Is Seidl's plan optimal for four electrons with a softened Coulomb repulsion?

On a continuous line, the unit cells from x = 0 to 11 have constant densities ρ = A 0.2, B 0.2, C 0.4, D 0.5, E 0.5, F 0.5, G 0.5, H 0.4, J 0.4, K 0.2, L 0.2. Pairs at distance d repel with w = 1/√(d² + 12.25). V is the least mean repulsion of any plan, a joint distribution of the 4 positions with density ρ.

Bounds on V are rounded outwards (lower ones down, upper ones up), and percentages come from the printed numbers. Numbers after “at least” are rounded down, and those after “within” up, as is the constant κ.

With ∫xρ = 21.8 and ∫x²ρ ≈ 147.33, the mean d² of a pair is at most (2/3)(147.33 − 475.24/4) ≈ 19.0, which would need a fixed centre of mass. As w is falling and convex in d², V ≥ 1.073.

The running totals of ρ are 0.2, 0.4, 0.8, 1.3, 1.8, 2.3, 2.8, 3.2, 3.6, 3.8, 4. Seidl's plan puts particles where they reach t, t + 1, t + 2 and t + 3, for t uniform in (0, 1), moving linearly through
t | positions | repulsion, at the unrounded positions
0 | 0, 3.4, 5.4, 7.5 | 1.160
0.2 | 1, 3.8, 5.8, 8 | 1.192
0.3 | 1.5, 4, 6, 8.25 | 1.209
0.4 | 2, 4.2, 6.2, 8.5 | 1.227
0.6 | 2.5, 4.6, 6.6, 9 | 1.228
0.8 | 3, 5, 7, 10 | 1.193
1 | 3.4, 5.4, 7.5, 11 | 1.152
Integrating over t gives V ≤ 1.198907. The plan would be optimal if w were convex in d, but w is concave below d ≈ 2.47. The tangent at d = 4.46 stays under w down to 0, and using it on that stretch makes w convex and gives V ≥ 1.170154. The two differ because neighbours come within 2.00.

A plan on cell centres becomes a continuous one, with the same distances, when all particles slide together across their cells. This one gives V ≤ 1.1992:
probability | cells | d | repulsion, rounded
0.2 | AEFJ | 4, 5, 8, 1, 4, 3 | 0.18814 + 0.16385 + 0.11452 + 0.27472 + 0.18814 + 0.21693 = 1.14630
0.2 | BEGJ | 3, 5, 7, 2, 4, 2 | 0.21693 + 0.16385 + 0.12778 + 0.24807 + 0.18814 + 0.24807 = 1.19284
0.1 | CDHH | 1, 5, 5, 4, 4, 0 | 0.27472 + 0.16385 + 0.16385 + 0.18814 + 0.18814 + 0.28571 = 1.26441
0.1 | CEGL | 2, 4, 8, 2, 6, 4 | 0.24807 + 0.18814 + 0.11452 + 0.24807 + 0.14396 + 0.18814 = 1.13090
0.1 | CFFK | 3, 3, 7, 0, 4, 4 | 0.21693 + 0.21693 + 0.12778 + 0.28571 + 0.18814 + 0.18814 = 1.22363
0.1 | CFGL | 3, 4, 8, 1, 5, 4 | 0.21693 + 0.18814 + 0.11452 + 0.27472 + 0.16385 + 0.18814 = 1.14630
0.1 | DDGK | 0, 3, 6, 3, 6, 3 | 0.28571 + 0.21693 + 0.14396 + 0.21693 + 0.14396 + 0.21693 = 1.22442
0.1 | DDHH | 0, 4, 4, 4, 4, 0 | 0.28571 + 0.18814 + 0.18814 + 0.18814 + 0.18814 + 0.28571 = 1.32398

For a lower bound, take any plan and round each coordinate up or down at random, independently and without bias, to a mesh of spacing h. That adds a variance of h²/6 on average, so if w″ ≤ κ the repulsion rises by at most κh²/6 for each pair, or κh² in all. Here w″ peaks at d² = 18.375, and κ = 0.00473 suffices. Whatever the plan, each cell's weight goes equally to its ends, giving node occupations m. So for any potential u on the nodes, the rounded plan costs at least the mesh bound, Σmu + min(repulsion − Σu), minimized over all their configurations. For h = 1, with an optimal u rounded:
x = 0, 1, 2, 3, 4, 5, 6, 7, 8, 9, 10, 11: m = 0.1, 0.2, 0.3, 0.45, 0.5, 0.5, 0.5, 0.45, 0.4, 0.3, 0.2, 0.1; u = 0.0065, 0.0684, 0.1356, 0.2065, 0.2486, 0.2729, 0.2664, 0.242, 0.1999, 0.1282, 0.0619, 0
Rounded down, Σmu is 0.78158 and the minimum is 0.40946, with particles at 3, 4, 7 and 10.

Finer meshes, with upper bounds from sliding plans across cells of side h (the best of which stands for V in gap/V), give
h | nodes | mesh bound | κh², rounded up | V ≥ | V ≤ | gap/V | time
1 | 12 | 1.1910 | 0.0048 | 1.1862 | 1.1992 | 1.1% | 0.02 s
1/2 | 23 | 1.1940 | 0.0012 | 1.1928 | 1.1960 | 0.27% | 0.03 s
1/4 | 45 | 1.19465 | 0.00030 | 1.19435 | 1.19512 | 0.064% | 0.1 s
1/8 | 89 | 1.194832 | 0.000074 | 1.194758 | 1.194944 | 0.016% | 2 s

In the finest mesh plan, particles can coincide, and the centre of mass has variance 0.26, against 0.60 in Seidl's. A particle's mean distance to its nearest neighbour, by its cell, is (uncertified)
cell | A | B | C | D | E | F | G | H | J | K | L
Seidl's plan | 3.10 | 2.50 | 2.10 | 2.00 | 2.00 | 2.00 | 2.00 | 2.10 | 2.30 | 2.70 | 3.25
mesh plan | 3.58 | 3.42 | 2.20 | 0.62 | 1.88 | 0.77 | 1.98 | 0.50 | 2.57 | 3.29 | 3.77

The best of these bounds are 1.194758 ≤ V ≤ 1.194944, so Seidl's plan is too high by at least 0.33%. Changing the range in w = 1/√(d² + s), and taking the better of the mesh h = 1/8 and the bounds from Seidl's plan:
s | V ≥ | V ≤ | Seidl's plan | which is
1 | 1.8000 | 1.8001 | 1.8001 | optimal, as the tangent at d = 1.28 leaves w unchanged at all its distances
4 | 1.53998 | 1.54032 | 1.54032 | within 0.023%, but not proved optimal
30.25 | 0.8928053 | 0.8928867 | 0.8984227 | too high by at least 0.62%
110.25 | 0.53144 | 0.53147 | 0.53372 | too high by at least 0.42%